# Bounds from the two-particle reduced Hamiltonian: 8 electrons in 6 orbitals of the molecule C₃H₈S₂ (SMILES CCSSC)

The molecule C₃H₈S₂ (SMILES CCSSC, with its heavy atoms numbered from the left). Bond lengths in Å: C2–S3 1.84; S3–S4 2.03. We keep 8 electrons in 6 delocalized RHF/6-31G orbitals, named by their main parts, and freeze the other 50. Filled in the mean field: 1 = sp(S3) + σ(S3–S4) + σ(C2–S3), 2 = σ(S3–S4) − σ(C2–S3), 3 = sp(S3) − σ(S3–S4) − σ(C2–S3), 4 = p(S3). Empty: 5 = σ*(S3–S4), 6 = σ*(C2–S3). Only the repulsion integrals that round to at least 30 millihartree in size are kept, and the mean field of the others is included in h.

H = Σ h_pq E_pq + ½ Σ (pq|rs) (E_pq E_rs − δ_qr E_ps), where E_pq = a†_p↑ a_q↑ + a†_p↓ a_q↓. It is defined by these rounded integrals, in units of 10 millihartree, with h_pq = h_qp and (pq|rs) = (qp|rs) = (rs|pq). Any others are zero.
h11 = −382, h22 = −321, h33 = −317, h44 = −317, h55 = −257, h66 = −259, h13 = −13, h15 = −34, h16 = 17, h25 = −32, h26 = −29, h35 = 11, h36 = −12
(11|11) = 50, (11|22) = 43, (11|33) = 42, (11|44) = 45, (11|55) = 40, (11|66) = 41, (22|22) = 42, (22|33) = 37, (22|44) = 37, (22|55) = 37, (22|66) = 40, (33|33) = 45, (33|44) = 40, (33|55) = 35, (33|66) = 38, (44|44) = 47, (44|55) = 35, (44|66) = 36, (55|55) = 41, (55|66) = 30, (66|66) = 50
(12|12) = 10, (13|13) = 8, (14|14) = 8, (15|15) = 6, (16|16) = 5, (23|23) = 4, (25|25) = 7, (26|26) = 8, (34|34) = 3, (35|35) = 4, (36|36) = 6
(11|15) = 7, (11|16) = −5, (11|25) = 5, (11|26) = 5, (22|15) = 3, (33|13) = 5, (33|15) = 3, (33|25) = 5, (33|26) = 4, (33|35) = −4, (33|36) = 3, (44|13) = 4, (44|15) = 6, (44|16) = −5, (44|25) = 6, (44|26) = 6, (44|35) = −3, (44|36) = 3, (55|12) = 5, (55|15) = 3, (55|16) = −3, (55|23) = −3, (55|26) = 4, (55|36) = 3, (66|12) = −8, (66|15) = 3, (66|23) = 6, (66|25) = 6, (66|26) = −4, (66|35) = −3, (66|36) = −5
(12|23) = −3, (12|25) = −4, (12|35) = 4, (12|36) = 5, (13|25) = 3, (13|26) = 4, (13|36) = 3, (14|34) = 3, (15|25) = 3, (16|26) = −3, (23|26) = −3, (25|35) = −4, (26|36) = 5

Proved bounds are rounded outwards, and the gaps between them come from the printed numbers. Means, estimates and other approximate numbers below are rounded one at a time, so a list of them can miss its exact total in the last digit, and one that shows as zero may just be small. The bounds and gains that are used to compare choices come from unrounded coefficients, so a proof with rounded ones can differ from them. Choices that are combined are tuned again together, so their gains do not simply add.

The aim is to bound the lowest energy E of 8 electrons from below, with a proof that diagonalizes only a two-particle matrix.

## A trial state

H is small enough to diagonalize numerically, so we use the ground state and its energy to choose a short trial state, allowing up to nine configurations and 36 determinants in all. For an upper bound, mix these configurations, where |2↑↓202⟩ means a†_1↑ a†_1↓ a†_2↑ a†_3↓ a†_4↑ a†_4↓ a†_6↑ a†_6↓ acting on the vacuum, and so on:
φ1 = |222200⟩
φ2 = |202202⟩
φ3 = |2↑↓202⟩ − |2↓↑202⟩
φ4 = |202220⟩
φ5 = |2↑↓220⟩ − |2↓↑220⟩
φ6 = |220202⟩
φ7 = |220220⟩
φ8 = |↑↓2202⟩ − |↓↑2202⟩
φ9 = |↑↓2220⟩ − |↓↑2220⟩
The determinant |222200⟩ has the energy −2·382 − 2·321 − 2·317 − 2·317 + 50 + 42 + 45 + 47 + 4·43 + 4·42 + 4·45 + 4·37 + 4·37 + 4·40 − 2·10 − 2·8 − 2·8 − 2·4 − 2·3 = −1580. By the Slater–Condon rules, the lower triangle of ⟨φi|H + 1580|φj⟩ is
φ1: 0
φ2: 8, 130
φ3: −10, 14, 242
φ4: 7, 0, 0, 107
φ5: 8, 0, 0, −4, 194
φ6: 6, 4, 14, 0, 0, 117
φ7: 4, 0, 0, 4, −4, 0, 92
φ8: 6, −26, −6, 0, 0, 0, 0, 350
φ9: −6, 0, 0, 14, −6, 0, 0, 0, 300
Take ψ = 50 φ1 − 3 φ2 + 2 φ3 − 3 φ4 − 2 φ5 − 3 φ6 − 2 φ7 − φ8 + φ9. Then ⟨ψ|H + 1580|ψ⟩ = −6440 and ⟨ψ|ψ⟩ = 2551, so E ≤ −1580 − 6440/2551 ≤ −1582.52.

## Putting every pair in the lowest pair state

Each of N particles belongs to N − 1 pairs, so H is the sum over all pairs of M/(N − 1), where M = h(1) + h(2) + (N − 1) v(1, 2) is Coleman's reduced Hamiltonian for two particles, and v is the repulsion. If M's lowest eigenvalue is m, then M − m is a sum of projectors on pair states, each of which contributes the square of an operator that removes a pair. There are N(N − 1)/2 pairs, so E ≥ N m/2.

Write s12 for the singlet pair state of orbitals 1 and 2, t12 for their triplets, and so on. The diagonal of M is 2 h_pp + (N − 1)(pp|pp) for s_pp, and h_pp + h_qq + (N − 1)((pp|qq) ± (pq|pq)) for s_pq and t_pq. All eigenvalues below include the off-diagonal elements too, and were bounded in exact arithmetic.

With N = 8 electrons, the diagonal is
s11 −414, s12 −332, s13 −349, s14 −328, s15 −317, s16 −319, s22 −348, s23 −351, s24 −379, s25 −270, s26 −244, s33 −319, s34 −333, s35 −301, s36 −268, s44 −305, s45 −329, s46 −324, s55 −227, s56 −306, s66 −168
t12 −472, t13 −461, t14 −440, t15 −401, t16 −389, t23 −407, t24 −379, t25 −368, t26 −356, t34 −375, t35 −357, t36 −352, t45 −329, t46 −324, t56 −306
Its lowest singlet and triplet eigenvalues are at least −495.1 and −489.24, so E ≥ −4·495.1 = −1980.4.

The same can be done with the 4 holes. The completely filled state has the energy −1265. Holes repel each other as electrons do, and their one-particle matrix is minus the Fock matrix of that state, h′_pq = −h_pq − Σ_r (2 (pq|rr) − (pr|rq)):
h′11 = −53, h′22 = −80, h′33 = −87, h′44 = −105, h′55 = −121, h′66 = −142, h′12 = 6, h′15 = −10, h′16 = 7, h′23 = −5, h′25 = −12, h′26 = −5, h′35 = 5, h′36 = −1

With N = 4 holes, the diagonal is
s11 44, s12 26, s13 10, s14 1, s15 −36, s16 −57, s22 −34, s23 −44, s24 −74, s25 −69, s26 −78, s33 −39, s34 −63, s35 −91, s36 −97, s44 −69, s45 −121, s46 −139, s55 −119, s56 −173, s66 −134
t12 −34, t13 −38, t14 −47, t15 −72, t16 −87, t23 −68, t24 −74, t25 −111, t26 −126, t34 −81, t35 −115, t36 −133, t45 −121, t46 −139, t56 −173
Its lowest singlet and triplet eigenvalues are at least −175.77 and −176.06, so E ≥ −1265 − 2·176.06 = −1617.12.

Holes do better, so go on with holes. The bound is still about 34.6 below the upper bound.

## Limits on how the pairs can be distributed

From now on let s12 and t12 also stand for the mean numbers of hole pairs in those states, and n1 for the mean number of holes in orbital 1. Counting pairs gives 3 n1 = 2 s11 + Σ_q (s1q + t1q), over q ≠ 1. The bound lets all 6 pairs sit in one state, which fermions can't do. None of these quantities can be negative:
- 3 − Σ s, summed over all singlet states, which is half the excess of the total spin squared over its least value.
- 1 − n_p + s_pp, 2 − n_p − n_q + 2 s_pq and 6 − 3 n_p − 3 n_q + 2 t_pq, from squaring the operators that add a pair of holes (the D condition).
- n_p − 2 s_pp, n_p + s_pq − t_pq and 3 n_p − 3 s_pq − t_pq, from squaring the operators that flip a spin in p, or move a particle from p to q without or with a spin matrix (the G condition).
Subtracting any positive multiples of them from H only lowers it, and changes only the diagonal of M and a constant. Subtracting x s_pq or x t_pq lowers that element by 3x, and subtracting x n_p lowers each element by x for each of its particles in p.

Optimizing all 103 quantities together shows that they could raise the bound to about −1597.36 (computed, not proved), and we look for a short proof that comes close to that. We add a few quantities at a time, and stop when the rest would close little of the gap to the upper bound.

## Round 1

The bound so far would be reached by about these numbers of pairs, after sharing out any under 0.1 among the rest:
t35 = 0.11, t56 = 5.89
They imply n ≈ (0.00, 0.00, 0.04, 0.00, 2.00, 1.96), against (0.00, 0.02, 0.02, 0.00, 1.98, 1.98) in ψ. By itself a quantity can help only if it is negative for these numbers, and it can be used most heavily if it is nearly zero in ψ. Each table has a selection of the quantities not yet subtracted. Of those that are clearly negative, it has up to seven that are most negative compared with their effect on M, and any with Σ s. Of those that are clearly positive, it has the one that is smallest in ψ. The last column is what each quantity would add alone, with the best multiples (computed, not proved).

| quantity | for these numbers | in ψ | gain |
| --- | --- | --- | --- |
| 3 − Σ s | 3.00 | 0.00 | 0.0 |
| 1 − n5 + s55 | −1.00 | 0.01 | 17.3 |
| 1 − n6 + s66 | −0.96 | 0.01 | 9.8 |
| n3 + s35 − t35 | −0.07 | 0.01 | 0.1 |
| 2 − n5 − n6 + 2 s56 | −1.96 | 0.00 | 0.1 |
| n5 + s56 − t56 | −3.89 | 0.02 | 0.2 |
| n6 + s56 − t56 | −3.93 | 0.02 | 0.2 |

Optimizing these together, and leaving out those that add little, leads us to subtract
3(3 − Σ s) + 24.7(1 − n5 + s55) + 1.7(n5 + s56 − t56)

This leaves the constant 33.7 to pay, and the diagonal of M becomes
s11 53, s12 35, s13 19, s14 10, s15 −4, s16 −48, s22 −25, s23 −35, s24 −65, s25 −37, s26 −69, s33 −30, s34 −54, s35 −59, s36 −88, s44 −60, s45 −89, s46 −130, s55 −138.1, s56 −146.1, s66 −125
t12 −34, t13 −38, t14 −47, t15 −49, t16 −87, t23 −68, t24 −74, t25 −88, t26 −126, t34 −81, t35 −92, t36 −133, t45 −98, t46 −139, t56 −144.9
Its lowest singlet and triplet eigenvalues are at least −149.59 and −149.61, so E ≥ −1265 − 2·149.61 − 33.7 = −1597.92.

## Where the slack is

As we saw, all the quantities together give about −1597.36. They only change the diagonal of M. The full D, Q and G conditions, whose squares also mix different orbitals, would give about −1583.05 with the same limit on the spin (both computed, not proved).

The lower bound is at most 15.40 below the upper bound. Evaluating each nonnegative part in ψ shows where that slack lies.

| part | slack |
| --- | --- |
| 3(3 − Σ s) | 0.00 |
| 24.7(1 − n5 + s55) | 0.22 |
| 1.7(n5 + s56 − t56) | 0.04 |
| the pairs above the lowest eigenvalue of M | 15.14 |

## Result

So −1597.92 ≤ E ≤ −1582.52 is proved for this Hamiltonian. The window is 15.40 wide (about 154 millihartree). Diagonalizing in floating point gives E ≈ −1582.95, which isn't part of the proof.

# The same method for 8 electrons in 6 orbitals of the molecule C₃H₈S₂ (SMILES CCSSC) with its C2–S3 bond stretched to 2.50 Å

The molecule C₃H₈S₂ (SMILES CCSSC, with its heavy atoms numbered from the left), with its C2–S3 bond stretched from 1.84 to 2.50 Å. Bond lengths in Å: S3–S4 2.03. We keep 8 electrons in 6 delocalized RHF/6-31G orbitals, named by their main parts, and freeze the other 50. Filled in the mean field: 1 = s(S3) + σ(S3–S4) + σ(C2–S3), 2 = s(S3) − σ(S3–S4), 3 = s(S3) − σ(C2–S3), 4 = p(S3). Empty: 5 = σ*(C2–S3), 6 = σ*(S3–S4). Only the repulsion integrals that round to at least 30 millihartree in size are kept, and the mean field of the others is included in h.

H = Σ h_pq E_pq + ½ Σ (pq|rs) (E_pq E_rs − δ_qr E_ps), where E_pq = a†_p↑ a_q↑ + a†_p↓ a_q↓. It is defined by these rounded integrals, in units of 10 millihartree, with h_pq = h_qp and (pq|rs) = (qp|rs) = (rs|pq). Any others are zero.
h11 = −369, h22 = −305, h33 = −283, h44 = −308, h55 = −226, h66 = −253, h12 = −10, h15 = 14, h16 = −34, h25 = 6, h26 = 35, h35 = −46
(11|11) = 50, (11|22) = 41, (11|33) = 38, (11|44) = 44, (11|55) = 31, (11|66) = 41, (22|22) = 41, (22|33) = 34, (22|44) = 38, (22|55) = 29, (22|66) = 38, (33|33) = 39, (33|44) = 36, (33|55) = 37, (33|66) = 30, (44|44) = 46, (44|55) = 29, (44|66) = 35, (55|55) = 44, (55|66) = 26, (66|66) = 40
(12|12) = 9, (13|13) = 6, (14|14) = 9, (15|15) = 3, (16|16) = 6, (23|23) = 3, (24|24) = 3, (26|26) = 10, (35|35) = 11
(11|15) = −4, (11|16) = 7, (11|26) = −4, (11|35) = 10, (22|25) = −3, (22|26) = −3, (22|35) = 6, (33|12) = 4, (33|16) = 4, (33|26) = −5, (44|12) = 4, (44|15) = −4, (44|16) = 6, (44|26) = −7, (44|35) = 8, (55|12) = 3, (55|13) = −4, (55|16) = 3, (55|23) = −3, (55|26) = −3, (55|35) = −7, (55|56) = 3, (66|12) = −4, (66|25) = −3, (66|35) = 6
(12|26) = −7, (13|15) = 3, (13|23) = 3, (13|35) = 3, (14|24) = 3, (23|35) = 3

The aim is to bound the lowest energy E of 8 electrons from below, with a proof that diagonalizes only a two-particle matrix.

## A trial state

H is small enough to diagonalize numerically, so we use the ground state and its energy to choose a short trial state, allowing up to nine configurations and 36 determinants in all. For an upper bound, mix these configurations, where |222200⟩ means a†_1↑ a†_1↓ a†_2↑ a†_2↓ a†_3↑ a†_3↓ a†_4↑ a†_4↓ acting on the vacuum, and so on:
φ1 = |222200⟩
φ2 = |220220⟩
φ3 = |202202⟩
φ4 = |022202⟩
φ5 = |200222⟩
The determinant |222200⟩ has the energy −2·369 − 2·305 − 2·283 − 2·308 + 50 + 41 + 39 + 46 + 4·41 + 4·38 + 4·44 + 4·34 + 4·38 + 4·36 − 2·9 − 2·6 − 2·9 − 2·3 − 2·3 = −1490. By the Slater–Condon rules, the lower triangle of ⟨φi|H + 1490|φj⟩ is
φ1: 0
φ2: 11, 55
φ3: 10, 0, 93
φ4: 6, 0, 9, 170
φ5: 0, 10, 11, 0, 146
Take ψ = 50 φ1 − 10 φ2 − 5 φ3 − φ4 + φ5. Then ⟨ψ|H + 1490|ψ⟩ = −8679 and ⟨ψ|ψ⟩ = 2627, so E ≤ −1490 − 8679/2627 ≤ −1493.30.

## Putting every pair in the lowest pair state

All eigenvalues below include the off-diagonal elements too, and were bounded in exact arithmetic.

With N = 8 electrons, the diagonal is
s11 −388, s12 −324, s13 −344, s14 −306, s15 −357, s16 −293, s22 −323, s23 −329, s24 −326, s25 −328, s26 −222, s33 −293, s34 −339, s35 −173, s36 −326, s44 −294, s45 −331, s46 −316, s55 −144, s56 −297, s66 −226
t12 −450, t13 −428, t14 −432, t15 −399, t16 −377, t23 −371, t24 −368, t25 −328, t26 −362, t34 −339, t35 −327, t36 −326, t45 −331, t46 −316, t56 −297
Its lowest singlet and triplet eigenvalues are at least −474.17 and −455.18, so E ≥ −4·474.17 = −1896.68.

The same can be done with the 4 holes. The completely filled state has the energy −1240. Holes repel each other as electrons do, and their one-particle matrix is minus the Fock matrix of that state, h′_pq = −h_pq − Σ_r (2 (pq|rr) − (pr|rq)):
h′11 = −38, h′22 = −71, h′33 = −86, h′44 = −90, h′55 = −108, h′66 = −111, h′12 = 2, h′13 = 8, h′15 = 1, h′16 = −6, h′23 = 6, h′25 = 6, h′26 = 6, h′35 = −4, h′56 = −3

With N = 4 holes, the diagonal is
s11 74, s12 41, s13 8, s14 31, s15 −44, s16 −8, s22 −19, s23 −46, s24 −38, s25 −92, s26 −38, s33 −55, s34 −68, s35 −50, s36 −107, s44 −42, s45 −111, s46 −96, s55 −84, s56 −141, s66 −102
t12 −13, t13 −28, t14 −23, t15 −62, t16 −44, t23 −64, t24 −56, t25 −92, t26 −98, t34 −68, t35 −116, t36 −107, t45 −111, t46 −96, t56 −141
Its lowest singlet and triplet eigenvalues are at least −148.94 and −147.19, so E ≥ −1240 − 2·148.94 = −1537.88.

Holes do better, so go on with holes. The bound is still about 44.6 below the upper bound.

## Limits on how the pairs can be distributed

From now on let s12 and t12 also stand for the mean numbers of hole pairs in those states, and n1 for the mean number of holes in orbital 1. Counting pairs gives 3 n1 = 2 s11 + Σ_q (s1q + t1q), over q ≠ 1. None of these quantities can be negative:
- 3 − Σ s, summed over all singlet states, which is half the excess of the total spin squared over its least value.
- 1 − n_p + s_pp, 2 − n_p − n_q + 2 s_pq and 6 − 3 n_p − 3 n_q + 2 t_pq, from squaring the operators that add a pair of holes (the D condition).
- n_p − 2 s_pp, n_p + s_pq − t_pq and 3 n_p − 3 s_pq − t_pq, from squaring the operators that flip a spin in p, or move a particle from p to q without or with a spin matrix (the G condition).
Subtracting x s_pq or x t_pq lowers that element by 3x, and subtracting x n_p lowers each element by x for each of its particles in p.

Optimizing all 103 quantities together shows that they could raise the bound to about −1520.26 (computed, not proved), and we look for a short proof that comes close to that.

## Round 1

The bound so far would be reached by about these numbers of pairs, after sharing out any under 0.1 among the rest:
s36 = 0.67, s55 = 0.25, s56 = 5.08
They imply n ≈ (0.00, 0.00, 0.22, 0.00, 1.86, 1.92), against (0.00, 0.02, 0.08, 0.00, 1.92, 1.98) in ψ. The last column is what each quantity would add alone, with the best multiples (computed, not proved).

| quantity | for these numbers | in ψ | gain |
| --- | --- | --- | --- |
| 3 − Σ s | −3.00 | 0.00 | 1.7 |
| n3 − 2 s33 | 0.22 | 0.00 | 0.0 |
| 1 − n5 + s55 | −0.61 | 0.04 | 4.8 |
| 1 − n6 + s66 | −0.92 | 0.01 | 10.6 |
| 3 n3 − 3 s36 − t36 | −1.34 | 0.00 | 3.2 |
| 6 − 3 n5 − 3 n6 + 2 t56 | −5.33 | 0.00 | 1.8 |
| 3 n5 − 3 s56 − t56 | −9.66 | 0.06 | 3.5 |
| 3 n6 − 3 s56 − t56 | −9.49 | 0.23 | 3.2 |

Optimizing these together, and leaving out those that add little, leads us to subtract
14.2(1 − n6 + s66) + 1.7(3 n5 − 3 s56 − t56)

This leaves the constant 14.2 to pay, and the diagonal of M becomes
s11 74, s12 41, s13 8, s14 31, s15 −49.1, s16 6.2, s22 −19, s23 −46, s24 −38, s25 −97.1, s26 −23.8, s33 −55, s34 −68, s35 −55.1, s36 −92.8, s44 −42, s45 −116.1, s46 −81.8, s55 −94.2, s56 −116.6, s66 −116.2
t12 −13, t13 −28, t14 −23, t15 −67.1, t16 −29.8, t23 −64, t24 −56, t25 −97.1, t26 −83.8, t34 −68, t35 −121.1, t36 −92.8, t45 −116.1, t46 −81.8, t56 −126.8
Its lowest singlet and triplet eigenvalues are at least −133.35 and −133.35, so E ≥ −1240 − 2·133.35 − 14.2 = −1520.9.

## Where the slack is

As we saw, all the quantities together give about −1520.26. They only change the diagonal of M. The full D, Q and G conditions, whose squares also mix different orbitals, would give about −1493.61 with the same limit on the spin (both computed, not proved).

The lower bound is at most 27.60 below the upper bound.

| part | slack |
| --- | --- |
| 14.2(1 − n6 + s66) | 0.15 |
| 1.7(3 n5 − 3 s56 − t56) | 0.10 |
| the pairs above the lowest eigenvalue of M | 27.35 |

## Result

So −1520.90 ≤ E ≤ −1493.30 is proved for this Hamiltonian. The window is 27.60 wide (about 276 millihartree). Diagonalizing in floating point gives E ≈ −1493.52, which isn't part of the proof.

# The same method for 8 electrons in 6 orbitals of the molecule C₃H₈S₂ (SMILES CCSSC) with its C2–S3 bond stretched to 4.25 Å

The molecule C₃H₈S₂ (SMILES CCSSC, with its heavy atoms numbered from the left), with its C2–S3 bond stretched from 1.84 to 4.25 Å. Bond lengths in Å: S3–S4 2.03. We keep 8 electrons in 6 delocalized RHF/6-31G orbitals, named by their main parts, and freeze the other 50. Filled in the mean field: 1 = s(S3) + σ(S3–S4), 2 = s(S3) − σ(S3–S4), 3 = p(S3), 4 = σ(C2–S3). Empty: 5 = σ*(C2–S3), 6 = σ*(S3–S4). Only the repulsion integrals that round to at least 20 millihartree in size are kept, and the mean field of the others is included in h.

H = Σ h_pq E_pq + ½ Σ (pq|rs) (E_pq E_rs − δ_qr E_ps), where E_pq = a†_p↑ a_q↑ + a†_p↓ a_q↓. It is defined by these rounded integrals, in units of 10 millihartree, with h_pq = h_qp and (pq|rs) = (qp|rs) = (rs|pq). Any others are zero.
h11 = −361, h22 = −300, h33 = −297, h44 = −254, h55 = −159, h66 = −251, h12 = −11, h16 = −35, h26 = 29, h45 = 69
(11|11) = 50, (11|22) = 42, (11|33) = 44, (11|44) = 36, (11|55) = 21, (11|66) = 42, (22|22) = 43, (22|33) = 38, (22|44) = 32, (22|55) = 19, (22|66) = 39, (33|33) = 46, (33|44) = 34, (33|55) = 20, (33|66) = 35, (44|44) = 34, (44|55) = 26, (44|66) = 29, (55|55) = 41, (55|66) = 18, (66|66) = 41
(12|12) = 9, (13|13) = 8, (14|14) = 6, (15|15) = 2, (16|16) = 7, (23|23) = 3, (24|24) = 2, (26|26) = 10, (34|34) = 2, (36|36) = 2, (45|45) = 11
(11|16) = 8, (11|26) = −2, (11|45) = −12, (22|26) = −3, (22|45) = −10, (33|12) = 5, (33|16) = 6, (33|26) = −6, (33|45) = −11, (44|12) = 4, (44|16) = 5, (44|26) = −5, (44|45) = −6, (55|45) = 9, (66|12) = −3, (66|16) = 3, (66|45) = −9
(12|26) = −8, (12|45) = −2, (13|23) = 3, (13|36) = 2, (14|15) = −3, (14|24) = 3, (14|25) = −2, (16|26) = −2, (16|45) = −2, (26|45) = 2

The aim is to bound the lowest energy E of 8 electrons from below, with a proof that diagonalizes only a two-particle matrix.

## A trial state

H is small enough to diagonalize numerically, so we use the ground state and its energy to choose a short trial state, allowing up to nine configurations and 36 determinants in all. For an upper bound, mix these configurations, where |222↑↓0⟩ means a†_1↑ a†_1↓ a†_2↑ a†_2↓ a†_3↑ a†_3↓ a†_4↑ a†_5↓ acting on the vacuum, and so on:
φ1 = |222200⟩
φ2 = |222020⟩
φ3 = |222↑↓0⟩ − |222↓↑0⟩
φ4 = |202202⟩
φ5 = |2↑2↑↓↓⟩ − |2↑2↓↑↓⟩ − |2↓2↑↓↑⟩ + |2↓2↓↑↑⟩
φ6 = |2↑202↓⟩ − |2↓202↑⟩
φ7 = |022202⟩
φ8 = |↑22↑↓↓⟩ − |↑22↓↑↓⟩ − |↓22↑↓↑⟩ + |↓22↓↑↑⟩
φ9 = |↑2202↓⟩ − |↓2202↑⟩
The determinant |222200⟩ has the energy −2·361 − 2·300 − 2·297 − 2·254 + 50 + 43 + 46 + 34 + 4·42 + 4·44 + 4·36 + 4·38 + 4·32 + 4·34 − 2·9 − 2·8 − 2·6 − 2·3 − 2·2 − 2·2 = −1407. By the Slater–Condon rules, the lower triangle of ⟨φi|H + 1407|φj⟩ is
φ1: 0
φ2: 11, 45
φ3: 0, 30, 44
φ4: 10, 0, 0, 82
φ5: 8, 8, 20, 8, 284
φ6: 0, 20, 8, 0, 64, 190
φ7: 7, 0, 0, 9, 0, 0, 157
φ8: −8, −8, −16, 0, 2, 4, −8, 424
φ9: 0, −18, −8, 0, 8, 6, 0, 66, 262
Take ψ = 50 φ1 − 17 φ2 + 10 φ3 − 5 φ4 − 2 φ5 + 2 φ6 − 2 φ7 + φ8 − φ9. Then ⟨ψ|H + 1407|ψ⟩ = −17087 and ⟨ψ|ψ⟩ = 3048, so E ≤ −1407 − 17087/3048 ≤ −1412.60.

## Putting every pair in the lowest pair state

All eigenvalues below include the off-diagonal elements too, and were bounded in exact arithmetic.

With N = 8 electrons, the diagonal is
s11 −372, s12 −304, s13 −294, s14 −321, s15 −359, s16 −269, s22 −299, s23 −310, s24 −316, s25 −326, s26 −208, s33 −272, s34 −299, s35 −316, s36 −289, s44 −270, s45 −154, s46 −302, s55 −31, s56 −284, s66 −215
t12 −430, t13 −406, t14 −405, t15 −387, t16 −367, t23 −352, t24 −344, t25 −326, t26 −348, t34 −327, t35 −316, t36 −317, t45 −308, t46 −302, t56 −284
Its lowest singlet and triplet eigenvalues are at least −450.43 and −438.13, so E ≥ −4·450.43 = −1801.72.

The same can be done with the 4 holes. The completely filled state has the energy −1213. Holes repel each other as electrons do, and their one-particle matrix is minus the Fock matrix of that state, h′_pq = −h_pq − Σ_r (2 (pq|rr) − (pr|rq)):
h′11 = −27, h′22 = −59, h′33 = −76, h′44 = −73, h′55 = −77, h′66 = −97, h′12 = 3, h′16 = −4, h′45 = 9

With N = 4 holes, the diagonal is
s11 96, s12 67, s13 53, s14 26, s15 −35, s16 23, s22 11, s23 −12, s24 −30, s25 −79, s26 −9, s33 −14, s34 −41, s35 −93, s36 −62, s44 −44, s45 −39, s46 −83, s55 −31, s56 −120, s66 −71
t12 13, t13 5, t14 −10, t15 −47, t16 −19, t23 −30, t24 −42, t25 −79, t26 −69, t34 −53, t35 −93, t36 −74, t45 −105, t46 −83, t56 −120
Its lowest singlet and triplet eigenvalues are at least −127.91 and −127.95, so E ≥ −1213 − 2·127.95 = −1468.9.

Holes do better, so go on with holes. The bound is still about 56.3 below the upper bound.

## Limits on how the pairs can be distributed

From now on let s12 and t12 also stand for the mean numbers of hole pairs in those states, and n1 for the mean number of holes in orbital 1. Counting pairs gives 3 n1 = 2 s11 + Σ_q (s1q + t1q), over q ≠ 1. None of these quantities can be negative:
- 3 − Σ s, summed over all singlet states, which is half the excess of the total spin squared over its least value.
- 1 − n_p + s_pp, 2 − n_p − n_q + 2 s_pq and 6 − 3 n_p − 3 n_q + 2 t_pq, from squaring the operators that add a pair of holes (the D condition).
- n_p − 2 s_pp, n_p + s_pq − t_pq and 3 n_p − 3 s_pq − t_pq, from squaring the operators that flip a spin in p, or move a particle from p to q without or with a spin matrix (the G condition).
Subtracting x s_pq or x t_pq lowers that element by 3x, and subtracting x n_p lowers each element by x for each of its particles in p.

Optimizing all 103 quantities together shows that they could raise the bound to about −1444.76 (computed, not proved), and we look for a short proof that comes close to that.

## Round 1

The bound so far would be reached by about these numbers of pairs, after sharing out any under 0.1 among the rest:
t46 = 0.86, t56 = 5.14
They imply n ≈ (0.00, 0.00, 0.00, 0.29, 1.71, 2.00), against (0.00, 0.02, 0.00, 0.27, 1.73, 1.97) in ψ. The last column is what each quantity would add alone, with the best multiples (computed, not proved).

| quantity | for these numbers | in ψ | gain |
| --- | --- | --- | --- |
| 3 − Σ s | 3.00 | 0.00 | 0.0 |
| 1 − n5 + s55 | −0.71 | 0.10 | 13.1 |
| 1 − n6 + s66 | −1.00 | 0.01 | 22.2 |
| 2 − n4 − n6 + 2 s46 | −0.29 | 0.02 | 0.0 |
| n4 + s46 − t46 | −0.57 | 0.01 | 0.0 |
| 2 − n5 − n6 + 2 s56 | −1.71 | 0.01 | 0.0 |
| n5 + s56 − t56 | −3.43 | 0.02 | 0.0 |
| n6 + s56 − t56 | −3.14 | 0.26 | 0.0 |

Optimizing these together, and leaving out those that add little, leads us to subtract
23(1 − n6 + s66)

This leaves the constant 23 to pay, and the diagonal of M becomes
s11 96, s12 67, s13 53, s14 26, s15 −35, s16 46, s22 11, s23 −12, s24 −30, s25 −79, s26 14, s33 −14, s34 −41, s35 −93, s36 −39, s44 −44, s45 −39, s46 −60, s55 −31, s56 −97, s66 −94
t12 13, t13 5, t14 −10, t15 −47, t16 4, t23 −30, t24 −42, t25 −79, t26 −46, t34 −53, t35 −93, t36 −51, t45 −105, t46 −60, t56 −97
Its lowest singlet and triplet eigenvalues are at least −105.25 and −105.35, so E ≥ −1213 − 2·105.35 − 23 = −1446.7.

## Where the slack is

As we saw, all the quantities together give about −1444.76. They only change the diagonal of M. The full D, Q and G conditions, whose squares also mix different orbitals, would give about −1413.25 with the same limit on the spin (both computed, not proved).

The lower bound is at most 34.10 below the upper bound.

| part | slack |
| --- | --- |
| 23(1 − n6 + s66) | 0.22 |
| the pairs above the lowest eigenvalue of M | 33.88 |

## Result

So −1446.70 ≤ E ≤ −1412.60 is proved for this Hamiltonian. The window is 34.10 wide (about 341 millihartree). Diagonalizing in floating point gives E ≈ −1413.05, which isn't part of the proof.